Free energy of the spin-½ XY ferromagnet in a field on the square lattice at T = 3

The infinite square lattice has a site at each integer (x,y). Bonds join sites that differ by (1,0) or (0,1). Each site has Pauli matrices X, Y, Z, and H is the sum of −XᵢXⱼ − YᵢYⱼ over bonds and −2 Zᵢ over sites. Bound f = −T ln tr e^(−H/T) per site.

Bounds are rounded outwards (lower ones down, upper ones up). Gaps and their scale Δ come from the printed numbers, and Δ is rounded up.

Cover the lattice with copies of a tile of N sites. The product of their Gibbs states gives Nf ≤ −T ln tr e^(−H_tile/T) + ⟨cut bonds⟩ (Gibbs–Bogoliubov). For a lower bound, put bonds related by H's symmetries in one class, and divide each coupling in the tile by the share of its class that the tiles keep. H is then the mean of that tiling's symmetric images, and as f is concave in H, Nf is at least the scaled tile's free energy.

The tile 1 = (0,0), 2 = (0,1), repeated by (1,0) and (0,2), has these levels, with Sᶻ = ΣZᵢ/2.
Sᶻ = 0: on ↑↓, ↓↑, [0, −2; −2, 0] gives −2, 2
Sᶻ = ±1: 0
These are without the field, which adds −4 Sᶻ.
The trace is e^(4/3) + e^(2/3) + e^(−2/3) + e^(−4/3) ≈ 6.5184, and the cut bonds average zero, so f ≤ −2.8119. Scaling 1–2 by 4 makes the trace e^(8/3) + e^(4/3) + e^(−4/3) + e^(−8/3) ≈ 18.519, so f ≥ −4.3782.

The tile 1 = (0,−1), 2 = (0,0), 3 = (0,1), repeated by (1,0) and (0,3), has these levels.
Sᶻ = ±1/2: on ↑↑↓, ↑↓↑, ↓↑↑, [0, −2, 0; −2, 0, −2; 0, −2, 0] gives −2√2, 0, 2√2
Sᶻ = ±3/2: 0
These are without the field, which adds −4 Sᶻ.
The trace is e^(2) + e^(1.61) + e^(2/3) + e^(0.28) + e^(−0.28) + … ≈ 17.262, so f ≤ −2.8485. Scaling 1–2, 2–3 by 3 makes the trace e^(3.4951) + e^(2.162) + e^(2) + e^(2/3) + e^(−2/3) + … ≈ 51.77, so f ≥ −3.9469.

The tile 1 = (0,−1), 2 = (1,−1), 3 = (0,0), 4 = (1,0), repeated by (2,0) and (0,2), has these levels.
Sᶻ = 0: on ↑↑↓↓, ↑↓↑↓, ↑↓↓↑, ↓↑↑↓, ↓↑↓↑, ↓↓↑↑, [0, 0, −2, −2, 0, 0; 0, 0, −2, −2, 0, 0; −2, −2, 0, 0, −2, −2; −2, −2, 0, 0, −2, −2; 0, 0, −2, −2, 0, 0; 0, 0, −2, −2, 0, 0] gives −4√2, 0 (×4), 4√2
Sᶻ = ±1: on ↑↑↑↓, ↑↑↓↑, ↑↓↑↑, ↓↑↑↑, [0, −2, −2, 0; −2, 0, 0, −2; −2, 0, 0, −2; 0, −2, −2, 0] gives −4, 0 (×2), 4
Sᶻ = ±2: 0
These are without the field, which adds −4 Sᶻ.
The trace is 2e^(8/3) + e^(1.886) + 2e^(4/3) + 6 + 2e^(−4/3) + e^(−1.89) + 2e^(−8/3) ≈ 49.78, so f ≤ −2.9307. Scaling 1–2, 1–3, 2–4, 3–4 by 2 makes the trace e^(4) + e^(3.77) + e^(8/3) + 3e^(4/3) + 4 + … ≈ 128.7, so f ≥ −3.6432.

These are the bounds from the most compact tiles found, with times that leave out that search.
N | bonds kept | f ≥ | f ≤ | time
2 | 1 of 4 | −4.3782 | −2.8119 | 0.01 s
3 | 2 of 6 | −3.9469 | −2.8485 | <0.01 s
4 | 4 of 8 | −3.6432 | −2.9307 | 0.01 s
6 | 7 of 12 | −3.5108 | −2.9700 | 0.02 s
8 | 10 of 16 | −3.4571 | −2.9896 | 0.04 s
9 | 12 of 18 | −3.4134 | −3.0103 | 0.07 s
11 | 15 of 22 | −3.3953 | −3.0171 | 0.8 s
12 | 17 of 24 | −3.3721 | −3.0304 | 3 s

Now order the sites by y, then x. Give each a shield, a few earlier sites, and let h be its bonds to earlier sites plus its field. By strong subadditivity, f is at least the mean over sites of ⟨h⟩ − T[S(site and shield) − S(shield)]. Each term alone is at least −T ln λmax(R), where R is e^(−h/T) traced over the site.
(0,0) has the earlier neighbours (−1,0), (0,−1), and R has eigenvalues 2.461, 2.867, 3.083, 3.488. Its shield then grows by (1,−1), (2,−1), (3,−1), (−2,0).
So −3 ln(3.488) gives f ≥ −3.75. The Markov entropy decomposition instead minimizes that mean over density matrices that agree wherever their images under H's symmetries overlap, with shields grown to k sites. Its gap to the best tiling's f ≤ −3.0304 is given relative to Δ = 1.13, the most that the best lower bound lets f lie below −T ln 2.
k | unknown averages | f ≥ | gap/Δ | time
2 | 8 | −3.3786 | 31% | 0.06 s
3 | 23 | −3.2422 | 19% | 0.06 s
4 | 115 | −3.2137 | 16% | 0.2 s
5 | 481 | −3.2110 | 16% | 2 s
6 | 1621 | −3.1998 | 15% | 32 s

These are some uncertified averages in the density matrices that attain those bounds, with a dash where none of them holds the sites.
average | k = 2 | k = 3 | k = 6
⟨XX⟩ on (0,0), (1,0) | 0.344 | 0.302 | 0.271
⟨Z⟩ on (0,0) | 0.397 | 0.420 | 0.432
⟨XX⟩ on (0,0), (1,−1) | 0.482 | 0.250 | 0.155
⟨XX⟩ on (−1,0), (1,−1) | – | 0.398 | 0.092

For comparison, the high-temperature series −T ln 2 − 4T⁻¹ + (29/3)T⁻³ is no bound. It is set beside the bounds on f here.
T | k = 4 ≥ | tiles ≤ | series
12 | −8.647 | −8.598 | −8.646
6 | −4.793 | −4.698 | −4.781
3 | −3.214 | −3.030 | −3.055
3/2 | −2.800 | −2.461 | −0.842
3/4 | −2.783 | −2.309 | 17.060